The vertical singlet–triplet gap of [NH₂CHCHCHCHCHNH₂]⁺, by partitioning

C₅H₉N₂⁺ is the planar all-trans zigzag NH₂–CH–CH–CH–CH–CH–NH₂, numbered 1 to 7 in that order. Its chain bonds lie in the yz plane at ±30° to +y, with the even atoms towards +z, and all its angles are 120°. Its bonds, and their symmetric copies, are N1–C2 = 1.33, C2–C3 = 1.40, C3–C4 = 1.40, N–H = 1.01 and C–H = 1.09 Å. Ĥ is the Coulomb Hamiltonian of 8 π electrons (44 more are frozen) in 7 orbitals: π₁² π₂² π₃² π₄² of Hartree–Fock (RHF) in cc-pVDZ, and the 3 virtual π combinations closest to the STO-3G space. Its rounded integrals define a finite-basis problem, not the continuum one. Energies are in mEh, with totals counted from E(RHF) = −303.284 Eh. The Fock levels are π₁ −687 (24% each on N1 and N7), π₂ −675 (31% each on N1 and N7), π₃ −568 (30% on C4), π₄ −436 (31% each on C3 and C5), π₅ −26 (33% on C4), π₆ 131 (29% each on C2 and C6) and π₇ 244 (31% on C4). Percentages are uncertified weights of orbitals on atoms and, below, of vectors in excitations i → a of the RHF determinant (only the largest are listed). The active orbitals are then relaxed to minimize the mean energy of the two states below (CASSCF), and keep their names.

Bound G = E(triplet) − E(singlet) between the lowest states of each spin in these orbitals (labels in C₂v), from growing sets of perturbatively selected configurations. Bounds are rounded outwards. Widths are taken from the printed bounds; other table entries, intermediate steps and diagnostics use unrounded values.

As an exception, the bounds on G come from the printed bounds on the two energies. The Ritz bound U is rounded up.

Each set starts from the heaviest configuration in its spin's lowest state, as found by an untimed diagonalization. The kept configurations give a Ritz bound U, with residual r. Replacing Ĥ's block among the others by anything smaller gives a lower bound, as a small Schur complement. Two choices are a flat floor q, and a scaled diagonal U + κ(D − U), with D each configuration's mean energy. The best q and κ are found from that whole block, and proved by Cholesky factorizations. For small r, the scaled bound is usually about U − e₂/κ, where e₂ = Σr²/(D − U) is the second-order correction.

The singlet (254 ¹A₁ states) starts from RHF's occupations. Its largest second-order terms are 7.10 (π₄² → π₅²), 4.92 (π₄² → π₆²) and 4.65 (π₃² → π₅²). With a residual norm of 203.61 and q = 174, the flat bound is 87.89 − √(86.11² + 203.61²) ≈ −133.2.
kept | ms | U | ‖r‖ | q | flat bound | e₂ | κ | scaled bound | state that limits κ
1 | 25 | 1.8 | 204 | 174 | −133.2 | 49.8 | 0.37 | −97.6 | 30% π₄² → π₅²
4 | 24 | −11.3 | 183 | 228 | −111.2 | 34.2 | 0.44 | −79.1 | 18% π₂ π₄ → π₅²
11 | 24 | −25.6 | 148 | 249 | −105.8 | 20.1 | 0.47 | −69.9 | 23% π₂ π₄ → π₅²
29 | 24 | −41.0 | 92.1 | 272 | −78.6 | 7.23 | 0.51 | −58.1 | 29% π₂ π₄ → π₅²
59 | 29 | −47.3 | 49.3 | 590 | −51.8 | 1.43 | 0.59 | −50.1 | 12% π₂ π₄² → π₅² π₆
114 | 41 | −48.59 | 28.2 | 616 | −49.99 | 0.436 | 0.65 | −49.34 | 11% π₁ π₂ π₃ → π₅² π₆
With 59 kept, the scaled bound is 1.0 under the uncertified −49.099, and the flat one 2.7. Plain U − e₂ is no bound: with 1 kept it gives −48.0, above that −49.099.

The triplet (300 ³B₂ states) starts from π₄ → π₅. Its largest second-order terms are 8.97 (π₃ → π₆), 6.19 (π₃ π₄ → π₅ π₇) and 3.23 (π₃ π₄ → π₅²). With a residual norm of 190.70 and q = 223, the flat bound is 162.06 − √(60.94² + 190.70²) ≈ −38.2.
kept | ms | U | ‖r‖ | q | flat bound | e₂ | κ | scaled bound | state that limits κ
1 | 31 | 101.2 | 191 | 223 | −38.2 | 55.2 | 0.32 | −7.0 | 59% π₂ → π₅
6 | 29 | 87.4 | 169 | 233 | −29.5 | 33.0 | 0.36 | 10.8 | 57% π₂ → π₅
14 | 30 | 79.8 | 149 | 292 | −5.6 | 22.7 | 0.47 | 32.1 | 17% π₁ → π₆
35 | 34 | 68.3 | 120 | 303 | −15.8 | 14.0 | 0.50 | 35.5 | 19% π₁ → π₆
76 | 41 | 55.3 | 50.7 | 331 | 34.4 | 1.87 | 0.59 | 51.6 | 13% π₁ π₂ π₃ → π₅² π₇
137 | 59 | 53.8 | 33.7 | 705 | 51.8 | 0.701 | 0.64 | 52.5 | 12% π₂² π₃ → π₅² π₆
With 76 kept, the scaled bound is 1.4 under the uncertified 53.021, and the flat one 19. Plain U − e₂ is no bound: with 6 kept it gives 54.4, above that 53.021. Ignoring the signs outside the kept 76, as Gershgorin's discs do, would cut κ from 0.59 to −0.37.

Factorizations show that no other symmetry of either spin in this space falls below its bound. Row by row, with the better lower bound, G lies in [−8.8, 198.8], [22.1, 166.5], [57.7, 149.7], [76.5, 126.4], [98.9, 105.4] and [101.09, 103.14]. The last is [2.750, 2.807] eV, with a width of 2.0% of the uncertified |G| = 102.1 mEh. In this space the singlet is lower, as row 2 is the first to show.

Varying C3–C4, with new orbitals and about 45% kept:
C3–C4 | singlet | energy | triplet | energy | G
1.20 Å | ¹A₁, 94% RHF's occupations | [59.91, 60.44] | ³B₂, 94% π₄ → π₅ | [165.57, 166.32] | [105.13, 106.41]
1.40 Å | ¹A₁, 93% RHF's occupations | [−49.34, −48.59] | ³B₂, 93% π₄ → π₅ | [52.5, 53.8] | [101.09, 103.14]
1.50 Å | ¹A₁, 93% RHF's occupations | [−31.93, −30.96] | ³B₂, 93% π₄ → π₅ | [66.8, 68.2] | [97.76, 100.13]
1.70 Å | ¹A₁, 92% RHF's occupations | [59.3, 60.7] | ³B₂, 91% π₄ → π₅ | [151.3, 153.8] | [90.6, 94.5]

So G falls at each step from 1.20 Å to 1.70 Å.